Necessary and sufficient conditions for the well e^(−r) + 4e^(−8r) to bind

In the continuum in three dimensions, H = −∇² − g v(r) (ħ = 1, mass ½), with v(r) = e^(−r) + 4e^(−8r). For angular momenta ℓ = 0, 1, 2, 4, 5, 7 and 12, bound the coupling at which the first bound state appears.

Bounds and their coefficients are rounded outwards (lower bounds down, sufficient couplings up). The table of lower bounds and the errors come from the printed numbers.

With t = ln r and λ = ℓ + ½, a sector binds exactly when some w(t), which stands for √r times the radial function, has ∫(w′² + λ²w²) dt < g∫q w² dt, where q = r²v. Hölder's inequality and the sharp Sobolev inequality on the line then require g^p I(p) ≥ C(2λ)^(2p−1), with I(p) = ∫q^p dt and C = p^p Γ(p)²/((p − 1)^(p−1) Γ(2p)) (Glaser–Martin–Grosse–Thirring). p = 1 is Bargmann's condition.

I(1) = ∫ [r e^(−r) + 4r e^(−8r)] dr = 1 + 1/16 = 17/16 = 1.0625, so g ≥ 32λ/17
I(5/4) = ∫ r^(3/2) (e^(−r) + 4e^(−8r))^(5/4) dr ≈ 0.797790, so g ≥ 3.0892λ^(6/5)
I(3/2) = ∫ r²(e^(−r) + 4e^(−8r))^(3/2) dr ≈ 0.614898, so g ≥ 3.5316λ^(4/3)
I(2) = ∫ [r³e^(−2r) + 8r³e^(−9r) + 16r³e^(−16r)] dr = 3/8 + 16/2187 + 3/2048 = 1718945/4478976 ≈ 0.383781, so g ≥ 3.7278λ^(3/2)
I(3) = ∫ [r⁵e^(−3r) + 12r⁵e^(−10r) + 48r⁵e^(−17r) + 64r⁵e^(−24r)] dr = 40/243 + 9/6250 + 5760/24137569 + 5/124416 ≈ 0.166328, so g ≥ 3.5112λ^(5/3)
I(4) = ∫ [r⁷e^(−4r) + 16r⁷e^(−11r) + 96r⁷e^(−18r) + 256r⁷e^(−25r) + 256r⁷e^(−32r)] dr ≈ 0.0773340, so g ≥ 3.2538λ^(7/4)
I(6) = ∫ [r¹¹e^(−6r) + 24r¹¹e^(−13r) + 240r¹¹e^(−20r) + 1280r¹¹e^(−27r) + 3840r¹¹e^(−34r) + 6144r¹¹e^(−41r) + 4096r¹¹e^(−48r)] dr ≈ 0.0183814, so g ≥ 2.9042λ^(11/6)
p → ∞ is Hardy's bound. q peaks at r ≈ 2.00, where dq/dr = −r(r − 2)e^(−r) − 8r(4r − 1)e^(−8r) vanishes, and q ≤ 0.54135 gives g ≥ 1.8472λ².

The resulting lower bounds on g are:
ℓ | p = 1 | 5/4 | 3/2 | 2 | 3 | 4 | 6 | ∞
0 | 0.941 | 1.344 | 1.401 | 1.317 | 1.10 | 0.967 | 0.814 | 0.461
1 | 2.82 | 5.02 | 6.06 | 6.84 | 6.90 | 6.61 | 6.10 | 4.15
2 | 4.70 | 9.27 | 11.9 | 14.7 | 16.16 | 16.17 | 15.58 | 11.5
4 | 8.47 | 18.7 | 26.2 | 35.5 | 43.0 | 45.23 | 45.77 | 37.4
5 | 10.3 | 23.8 | 34.2 | 48.0 | 60.1 | 64.2 | 66.123 | 55.8
7 | 14.1 | 34.6 | 51.8 | 76.5 | 100 | 110.5 | 116.7 | 103
12 | 23.5 | 63.9 | 102 | 164 | 236 | 270 | 297 | 288

As v never rises, the s wave also needs √g ∫√v dr ≥ π/2 (Calogero–Cohn), and ∫√v dr ≈ 2.19953 gives g ≥ 0.51. Martin's s-wave condition is g² ∫v dr ∫r²v dr ≥ 1. Here ∫v dr = 1 + 1/2 = 3/2 = 1.5 and ∫r²v dr = 2 + 1/64 = 129/64 ≈ 2.01563, so g ≥ 0.57.

Any trial w gives a sufficient coupling, the left side's integral over the right's. Calogero's has a kink at r = R, and the Sobolev optimizers are smooth.
ℓ = 0: √min(r/R, R/r) with R = 1.8 gives 1/0.60553, or 1.66. √sech(ln(r/1.6)) gives (3π/8)/0.831213, or 1.4174.
ℓ = 1: min(r/R, R/r)^(3/2) with R = 1.9 gives 3/0.30911, or 9.71. sech²(3 ln(r/1.7)/4) gives (24/5)/0.676507, or 7.096.
ℓ = 2: min(r/R, R/r)^(5/2) with R = 2 gives 5/0.20214, or 24.8. sech²(5 ln(r/1.9)/4) gives 8/0.489430, or 16.346.
ℓ = 4: min(r/R, R/r)^(9/2) with R = 2 gives 9/0.11751, or 76.6. sech⁵(9 ln(r/1.9)/10) gives (1536/77)/0.434103, or 45.953.
ℓ = 5: min(r/R, R/r)^(11/2) with R = 2 gives 11/0.096866, or 113.6. sech⁵(11 ln(r/1.9)/10) gives (512/21)/0.368035, or 66.247.
ℓ = 7: min(r/R, R/r)^(15/2) with R = 2 gives 15/0.071552, or 210. sech⁸(15 ln(r/1.9)/16) gives (98304/2431)/0.342589, or 118.04.
ℓ = 12: min(r/R, R/r)^(25/2) with R = 2 gives 25/0.043170, or 580. sech⁸(25 ln(r/2)/16) gives (163840/2431)/0.214730, or 313.9.

A validated node count gives the true thresholds, and relative errors are measured from the middle of its interval. The table has them for the better upper bound and for the best finite p above. Its last columns share out the latter's loss, unless that is negligible, between the two inequalities, in the true state (uncertified).
ℓ | between | upper bound's error | p | its error | Hölder's share | Sobolev's
0 | 1.41461 and 1.41462 | 0.20% | 3/2 | 0.96% | 85% | 15%
1 | 7.0157 and 7.0158 | 1.1% | 3 | 1.6% | 64% | 36%
2 | 16.2862 and 16.2863 | 0.37% | 4 | 0.71% | 62% | 38%
4 | 45.8732 and 45.8733 | 0.17% | 6 | 0.23% | 60% | 40%
5 | 66.2007 and 66.2008 | 0.070% | 6 | 0.12% | 68% | 32%
7 | 117.933 and 117.934 | 0.090% | 6 | 1.0% | 55% | 45%
12 | 311.90 and 311.91 | 0.64% | 6 | 4.8% | 53% | 47%